Raising a 2-RDM bound without knowing the answer: one B=C bond and one empty orbital of the molecule B=C

The molecule CH₃B (SMILES B=C). It lies in the yz plane. Bond lengths in Å: B–C 1.38. We keep 4 electrons in 5 localized RHF/cc-pVDZ orbitals, and freeze the other 10. Filled in the mean field: 1 = σ(B–C), 2 = πx(B–C). Empty: 3 = py(B), 4 = πx*(B–C), 5 = σ*(B–C).

H = Σ h_pq E_pq + ½ Σ (pq|rs)(E_pq E_rs − δ_qr E_ps), where E_pq = a_p†a_q + b_p†b_q, and a and b annihilate up and down electrons. Our bounds are for this finite model, defined by these rounded integrals, with h_pq = h_qp, (pq|rs) = (qp|rs) = (rs|pq) and all others zero. All energies are in millihartree.
h11 = −2374, h22 = −1648, h33 = −1364, h44 = −1371, h55 = −1112, h15 = 122, h24 = 114
(11|11) = 699, (11|22) = 481, (11|33) = 437, (11|44) = 469, (11|55) = 628, (22|22) = 424, (22|33) = 352, (22|44) = 418, (22|55) = 462, (33|33) = 483, (33|44) = 390, (33|55) = 433, (44|44) = 447, (44|55) = 472, (55|55) = 610
(12|12) = 68, (13|13) = 32, (14|14) = 24, (15|15) = 124, (23|23) = 10, (24|24) = 115, (25|25) = 28, (34|34) = 16, (35|35) = 38, (45|45) = 40
(11|15) = −51, (11|24) = −36, (22|15) = −35, (22|24) = −44, (33|15) = 59, (33|24) = 61, (44|15) = −18, (44|24) = −17, (55|15) = −55, (55|24) = −37
(12|14) = −2, (12|25) = 2, (12|45) = 47, (13|35) = 32, (14|25) = 25, (14|45) = 1, (15|24) = 90, (23|34) = 11, (25|45) = 3

We want a good lower bound on the energy E of the lowest singlet, and will compare with a trial state only at the end. The variational 2-RDM (two-electron reduced density matrix) lower bound, or bootstrap, is a semidefinite program. Its unknowns are the one- and two-body moments (expectation values), and it minimizes ⟨H⟩ under conditions that the true state meets. The moments that it finds, the minimizer, need not be those of any state. They can be taken real, and averaged over spin rotations and the changes of orbitals' signs that leave H unchanged. We start with the sum rules ⟨N⟩ = 4, ⟨E_pq N⟩ = 4⟨E_pq⟩ and ⟨S²⟩ = 0, and with ⟨O†O⟩ ≥ 0 for every O that removes two electrons (the P condition), adds two (Q) or moves one (G). At each step we try further conditions, going on to larger ones, up to a limit, if none gains much. We shortlist them by their results, and from that list keep the cheapest that gains at least half as much as the best.

For orbital 1, say, α1 = a1†a1, β1 = b1†b1, α1′ = 1 − α1, n1 = E11, m1 = 2 − n1, S1 is its spin, and z1 and s1 project on zero and single occupation. Numbers are computed in floating point unless they are called proved. Proved bounds are rounded outwards. Unproved energies and gains can be off by 1 in their last digit, as we round them so that they add up. Working uses the printed numbers, an expectation value given without working uses the unrounded moments, and a 0 may be a small number rounded.

Step 1. P, Q and G give −5173.950. We show a few of the moments, rounded, in units of 10⁻⁵.
moment | meaning | minimizer
m2 | holes in πx(B–C) | 6658
n4 | electrons in πx*(B–C) | 6517
m1 | holes in σ(B–C) | 1393
m2n4 | holes in πx(B–C) times electrons in πx*(B–C) | 12409
m1n5 | holes in σ(B–C) times electrons in σ*(B–C) | 1897
m1m2 | holes in σ(B–C) times holes in πx(B–C) | 1095
S4·S5 | spin correlation of πx*(B–C) and σ*(B–C) | −436
S1·S2 | spin correlation of σ(B–C) and πx(B–C) | −383
S1·S5 | spin correlation of σ(B–C) and σ*(B–C) | −324
E42² | a pair from πx(B–C) to πx*(B–C) | −32967
E51E42 | electrons from σ(B–C) to σ*(B–C) and from πx(B–C) to πx*(B–C) | −14706
E51² | a pair from σ(B–C) to σ*(B–C) | −9976

Erdahl's T1 condition is ⟨O†O + OO†⟩ ≥ 0 for any sum O of products of three annihilators. The three-body terms cancel. T2 is like T1, but for products of a creator followed by two annihilators. The negative eigenvalues of the whole T1 matrix, over spin orbitals, add up to −1112 in those units, with most weight on products of the orbitals 125 (19%), 245 (18%), 115 (17%) and 124 (14%). Those of T2 add up to −9398, led by 4†15 (6%), 2†24 (5%), 4†24 (5%) and 5†15 (4%).

To find the numbered tests, we scan thousands of simple inequalities at the minimizer, and pick a few that it breaks, favouring short ones with a large estimated gain.

(1) The spin of σ*(B–C) can't pair fully with σ(B–C) and πx*(B–C) at once. They have spin j ≤ 1, and its product with a spin ½ is at least −(j + 1)/2. So S5·(S1 + S4) ≥ −s5.
⟨s5 + S1·S5 + S4·S5⟩ = 658 + (−324) + (−436) = −102, which is impossible.

(2) X = α3 + α4 + β4 − α2′ takes integer values, so X(X − 1) ≥ 0.
⟨½X(X − 1)⟩ = ⟨α2′ − α2′α3 − α2′α4 − α2′β4 + α3α4 + α3β4 + α4β4⟩ = 3329 − 117 − 3188 − 3016 + 1 + 20 + 2920 = −51, which is impossible.

T2′ extends T2 by letting each of its two squares add its own single annihilators, on any of the same orbitals, to O. Braces limit O to some orbitals. Three sets in braces give the orbitals for each of O's three factors. We can ask that a few orbitals have a positive reduced density matrix, with only the electron numbers and spins that the other orbitals can complete. Its higher moments are new unknowns, shared with any other condition on those orbitals.
A condition's cost is its number of Lagrange multipliers: one for an equation or inequality, and r(r + 1)/2 for each spin block with r rows, which makes 1000 for P, Q and G. Its least eigenvalue is that of its matrix at the current minimizer, in the moments' units, with a row for each distinct product of operators. Its gain is the rise in the bound when we add it and solve again. A density matrix has a row for each allowed state. Higher moments are chosen to make the least eigenvalue as large as possible, even where kept conditions share them.
To search for good orbitals for a type of condition, we estimate the gains of many choices, solve with up to three of the most promising, and list the best. Other candidates may just take the orbitals of a numbered test. In all we solve with 33 conditions, and list 12. From a long list like this one we also drop some at random, but never the best of all.
condition | cost | least eigenvalue | gain
(1) alone | 1 | – | 0.108
(2) alone | 1 | – | 0.046
(2) for every choice of orbitals | 30 | – | 0.048
(1) for every choice of orbitals | 30 | – | 0.124
T1 on {1,3,5} | 37 | −80 | 0.137
T2 on {4,5}†{5}{1,2} | 46 | −90 | 0.180
T2 on {4,5}†{1}{4,5} | 46 | −102 | 0.260
T1 on {2}{4,5}{1,2,4} | 51 | −101 | 0.129
T1 on {2,4}{2,4}{1,4,5} | 58 | −136 | 0.123
density matrix of {1,4,5} | 91 | −10 | 0.528
T2′ on {4,5}†{1}{4,5} | 115 | −102 | 0.260
T1 on {1,2,4,5} | 220 | −140 | 0.347
We keep the density matrix of {1,4,5}, and the bound rises to −5173.422.

Step 2. From here on we mostly pick moments that have changed a lot, or that a test below depends on.
moment | meaning | last minimizer | minimizer
n3 | electrons in py(B) | 320 | 189
S2·S3 | spin correlation of πx(B–C) and py(B) | −84 | −14
S4·S5 | spin correlation of πx*(B–C) and σ*(B–C) | −436 | −292
E41² | a pair from σ(B–C) to πx*(B–C) | −385 | −2421
E52E14 | electrons from πx(B–C) to σ*(B–C) and from πx*(B–C) to σ(B–C) | 21 | −115

The negative eigenvalues of T1 add up to −875, led by 245 (16%), 124 (13%), 115 (11%) and 125 (10%). Those of T2 add up to −6172, led by 4†25 (5%), 5†24 (5%), 4†15 (5%) and 1†24 (5%).

(3) W = S2·S3 − 3 S1·S3 vanishes unless py(B) has an unpaired electron. If only orbital 2 has one too, W ≥ −¾, and if only 1 has, W ≥ −¾. If both have, W is −½ in the quartet and ½ ± ½√13 in the doublets. So, rounding down, W ≥ −(11/8) s3.
⟨(11/8) s3 + S2·S3 − 3 S1·S3⟩ = (11/8)(2) + (−14) − 3(6) = −29.25, which is impossible.

(4) This tests the amplitude for moving two electrons from πx(B–C) and πx*(B–C) to σ(B–C) and σ*(B–C) with the T1 operators u = a1a5b5, v = b2a4a5 and w = a1a3b3, writing (u,v) for ⟨u†v + vu†⟩.
(u,u) = ⟨α1α5β5 + α1′α5′β5′⟩ = ⟨α1′ − α1′α5 − α1′β5 + α5β5⟩ = 663 − 557 − 334 + 296 = 68
(v,v) = ⟨β2α4α5 + β2′α4′α5′⟩ = ⟨β2′ − β2′α4 − β2′α5 + α4α5⟩ = 3216 − 2897 − 293 + 108 = 134
(w,w) = ⟨α1α3β3 + α1′α3′β3′⟩ = ⟨α1′ − α1′α3 − α1′β3 + α3β3⟩ = 663 − 86 − 90 + 94 = 581
(u,v) = ⟨a1†b5†b2a4⟩ = −110
(u,w) = ⟨a5†b5†b3a3⟩ = 156
(v,w) = 0
For O = 5u + 3v − w, (O,O) = 25(68) + 9(134) + 581 + 30(−110) − 10(156) − 6(0) = −1373, which is impossible.

(5) The spin of σ(B–C) can couple to py(B) only while that holds one electron, and S1·S3 is −¾ in a singlet and ¼ in a triplet. So S1·S3 ≤ ¼ s3.
⟨¼ s3 − S1·S3⟩ = ¼(2) − 6 = −5.5, which is impossible.

Doublet or quartet limits O to that spin.
We solve with 19 conditions, and list 12.
condition | cost | least eigenvalue | gain
(3) alone | 1 | – | 0.006
(5) alone | 1 | – | 0.005
(4) with any coefficients | 6 | −41 | 0.083
density matrix of {1,3} | 15 | −2.9 | 0.005
quartet T1 | 55 | 0 | 0.000
(3) for every choice of orbitals | 60 | – | 0.007
density matrices of all pairs | 150 | −9.6 | 0.014
T1 on {1,2}{3,5}{3,4,5} | 157 | −46 | 0.095
T1 on {1,4,5}{2,4,5}{2,4,5} | 163 | −133 | 0.185
T1 on {1,2,4,5} | 220 | −134 | 0.252
density matrix of {1,2,4,5} | 475 | −13 | 0.736
T2 on {1,5}†{1,2,4,5}{1,2,4,5} | 606 | −117 | 0.409
We keep the density matrix of {1,2,4,5}, and the bound rises to −5172.686.

Step 3. The unit is now 10⁻⁴.
moment | meaning | last minimizer | minimizer
m2 | holes in πx(B–C) | 643 | 618
z2 | πx(B–C) empty | 290 | 273
m2n4 | holes in πx(B–C) times electrons in πx*(B–C) | 1204 | 1151
E41E52 | electrons from σ(B–C) to πx*(B–C) and from πx(B–C) to σ*(B–C) | 45 | 27
E51E24 | electrons from σ(B–C) to σ*(B–C) and from πx*(B–C) to πx(B–C) | 313 | 303

The whole T1 matrix has hardly any negative part. The negative eigenvalues of T2 add up to −5, led by 3†13 (19%), 3†33 (16%), 2†14 (11%) and 4†15 (6%).

The stability condition is ⟨[O†, [H, O]]⟩ ≥ 0 for every combination O of the E_pq, which keeps N and S and so can't lower the energy.
We solve with 16 conditions, and list 9.
condition | cost | least eigenvalue | gain
quartet T1 | 55 | 0.01 | 0.000
quartet T2 on {1,2,3,4} | 300 | 0 | 0.000
stability condition | 325 | – | 0.000
density matrix of {1,2,3,5} | 475 | −0.01 | 0.026
T2 on {1,5}†{1,2,4,5}{1,2,4,5} | 606 | 0 | 0.000
T2′ on {1,2,3} | 606 | 0 | 0.000
all of T1 | 875 | −0.24 | 0.021
quartet T2 | 1275 | 0 | 0.000
T2′ on {1,2,3,4} | 2928 | 0 | 0.000
The last addition has cut the gain of T2 on {1,5}†{1,2,4,5}{1,2,4,5} from 0.409 to 0.000. We keep the density matrix of {1,2,3,5}, and the bound rises to −5172.660.

We stop here, as the conditions' gains have become small next to their total so far.

How much is still missing? The bound has risen by 1.290, while the sum of T2's negative eigenvalues, in units of 10⁻⁴, has gone from −940 to −1. But that sum can't see what T2 itself misses, so a small one doesn't mean a small gap. To know, we need an upper bound.
A configuration lists the number of electrons in each orbital. The upper bound comes from a trial state, here the lowest singlet eigenvector, at −5172.656. Its main configurations, with their weights rounded down, are 22000 96.2%, 20020 2.6%, 11011 0.68%, 02002 0.21%, 02200 0.04%, 21010 0.02%. So the gap was 1.294 and is now 0.004, with over 99% of it closed.

These three additions cost 1041. Leaving out each addition in turn would lose 0.000, 0.514 and 0.026. So the density matrix of {1,4,5} could now be dropped. For comparison, P, Q and G would leave 0.324 with all of T1 at a cost of 875, or 0.004 with all of T2′ at a cost of 10455.

For the conditions that we kept, the Lagrange multipliers write H as a constant plus terms with nonnegative expectation values (a sum-of-squares certificate, too long to print). Rounding them and the trial state, checking in exact arithmetic and rounding the result outwards proves −5172.661 ≤ E ≤ −5172.655.
Evaluating the certificate in the trial state shows where the remaining gap is, rounded so as to add up: 0.004 in Q. The other conditions have under 0.001 each.